Glauber dynamics of the Ising antiferromagnet in a field on the diamond chain

Every site of the diamond chain (each hub site has 4 slanted bonds; each side site has 2 slanted bonds and 1 vertical bond) has a spin + or −. A configuration's weight has a factor 1/2 per bond with equal spins and 2 per +. At rate 1 each site is redrawn given the rest. Bound the generator's least nonzero decay rate Δ, for all large periodic systems whose length is a multiple of 6 cells.

All bounds and ranges are rounded outwards (lower limits down, upper ones up). The percentage width comes from the printed bounds.

Dobrushin's bound. A one-site difference between two coupled copies heals at rate 1. It spreads to a neighbour no faster than its influence, the total variation by which it changes that neighbour's law. So Δ ≥ 1 − Σ influence. Throughout, outside neighbours are treated as independent, even if shared or adjacent, which only adds cases. A site's law, as one neighbour (the partner) changes, with one row for each value of its odds:
other neighbours | odds +:− without the partner | P(+) if the partner is +, − | influence
hub site, slanted bond:
slanted +++ | 1:4 | 1/9, 1/3 | 2/9
slanted ++− | 1:1 | 1/3, 2/3 | 1/3
slanted +−− | 4:1 | 2/3, 8/9 | 2/9
slanted −−− | 16:1 | 8/9, 32/33 | 8/99
side site, slanted bond:
slanted +, vertical + | 1:2 | 1/5, 1/2 | 3/10
slanted +, vertical − | 2:1 | 1/2, 4/5 | 3/10
slanted −, vertical − | 8:1 | 4/5, 16/17 | 12/85
side site, vertical bond:
slanted ++ | 1:2 | 1/5, 1/2 | 3/10
slanted +− | 2:1 | 1/2, 4/5 | 3/10
slanted −− | 8:1 | 4/5, 16/17 | 12/85
Here weighting hub and side sites 7:6 multiplies each term by the neighbour's weight over the site's, and 1 − max((24/7)·0.3, (7/3)·1/3 + 1·0.3) is −7/90, so it fails.

Pairs. Minus the generator is a sum H of projectors hₓ = 1 − (conditional average over site x), which commute unless adjacent, so H² ≥ H + Σ{h,h′} over bonds. Also {h,h′} ≥ −c(th + h′/t) for any t > 0, with c the two sites' maximal correlation given the rest. The largest distinct values:
bond | their odds without each other | joint weights | c²
slanted | 1:4, 1:2 | [[1,4], [8,8]] | 24²/(5·16·9·12) = 1/15
slanted | 1:4, 8:1 | [[4,1], [32,2]] | 24²/(5·34·36·3) = 8/255
slanted | 1:1, 1:2 | [[1,4], [2,2]] | 6²/(5·4·3·6) = 1/10
slanted | 1:1, 8:1 | [[8,2], [16,1]] | 24²/(10·17·24·3) = 4/85
vertical | 1:2, 1:2 | [[1,4], [4,4]] | 12²/(5·8·5·8) = 9/100
vertical | 1:2, 8:1 | [[4,1], [16,1]] | 12²/(5·17·20·2) = 18/425
vertical | 8:1, 8:1 | [[64,16], [16,1]] | 192²/(80·17·80·17) = 0.0199
So c ≤ 0.3163 on slanted bonds and 0.3 on vertical bonds. Then weighting hub and side sites 6:5 multiplies each term by the neighbour's weight over the site's, and 1 − max((10/3)·0.3163, (12/5)·0.3163 + 1·0.3) is about −0.059, so it fails.

The coefficient of h may depend on the other sites, which h leaves alone. An exact check shows {h,h′} + ah + a′h′ ≥ 0 with these a, listed by the site's odds without its partner, for partner +, −:
hub site, slanted bond: 1:4 → 0.238, 0.179; 1:1 → 0.257, 0.31; 4:1 → 0.165, 0.299; 16:1 → 0.053, 0.238
side site, slanted bond: 1:2 → 0.336, 0.349; 2:1 → 0.32, 0.421; 8:1 → 0.18, 0.179
side site, vertical bond: 1:2 → 0.278, 0.309; 2:1 → 0.281, 0.349; 8:1 → 0.108, 0.593
Over its bonds, a site's a add up, for example, to 4·0.238 = 0.952 amid slanted ++++ (hub); 0.179 + 3·0.257 = 0.95 amid slanted +++− (hub); 2·0.31 + 2·0.165 = 0.95 amid slanted ++−− (hub); 2·0.336 + 0.278 = 0.95 amid slanted ++, vertical + (side); 2·0.32 + 0.309 = 0.949 amid slanted ++, vertical − (side); 0.349 + 0.32 + 0.281 = 0.95 amid slanted +−, vertical + (side); 0.421 + 0.18 + 0.349 = 0.95 amid slanted +−, vertical − (side); 2·0.421 + 0.108 = 0.95 amid slanted −−, vertical + (side). The largest possible sum is 0.952, so Δ ≥ 0.048.

Clusters. A semidefinite program shares the products in H² among the bonds and the connected sets of k sites, so that each set's Σb{h,h′} + Σah is ≥ 0 for every boundary. Then Δ ≥ 1 − Σa, summed over the sets that contain a site.
k | shapes | boundary cases | Δ ≥ (each a constant) | Δ ≥ (each a depends on the neighbours) | unknowns in the latter | seconds
2 | 2 | 18 | fails (≈ −0.057) | 0.0512 | 20 | 0.02
3 | 3 | 65 | 0.299 | 0.335 | 72 | 0.1
4 | 3 | 114 | 0.326 | 0.345 | 108 | 0.7
5 | 5 | 288 | 0.341 | 0.349 | 183 | 12
Without the positive products of non-neighbours, k = 5 gives 0.341.

Upper bound. Δ ≤ ⟨H²⟩/⟨H⟩ for any test function. Take Σεₓuₓ, with u = 1, −1 on +, − and ε changing sign across slanted bonds only, of size 2:1 on hub and side sites. With dₓ = hₓuₓ, the ratio is 1 + 2Σ_bonds Re(ε*ε′)⟨dd′⟩/Σ_sites |ε|²⟨d²⟩. Each average lies between its extremes over all boundary conditions of a surrounding patch:
patch | ⟨d²⟩ hub | ⟨d²⟩ side | ⟨dd′⟩ slanted | ⟨dd′⟩ vertical | Δ ≤
6 sites (0.02 s) | 0.691 to 0.755 | 0.723 to 0.842 | 0.193 to 0.221 | 0.174 to 0.247 | 0.449
10 sites (0.02 s) | 0.716 to 0.731 | 0.77 to 0.8 | 0.2 to 0.206 | 0.203 to 0.221 | 0.391
14 sites (0.04 s) | 0.723 to 0.727 | 0.779 to 0.787 | 0.201 to 0.204 | 0.208 to 0.214 | 0.378
20 sites (1 s) | 0.7253 to 0.7259 | 0.782 to 0.784 | 0.202 to 0.2025 | 0.2107 to 0.2115 | 0.372
Per cell, the last is 1 + (−16·0.202 + 2·0.2115)/(4·0.7259 + 2·0.784). So 0.349 ≤ Δ ≤ 0.372, a width of 6.2% of the upper bound.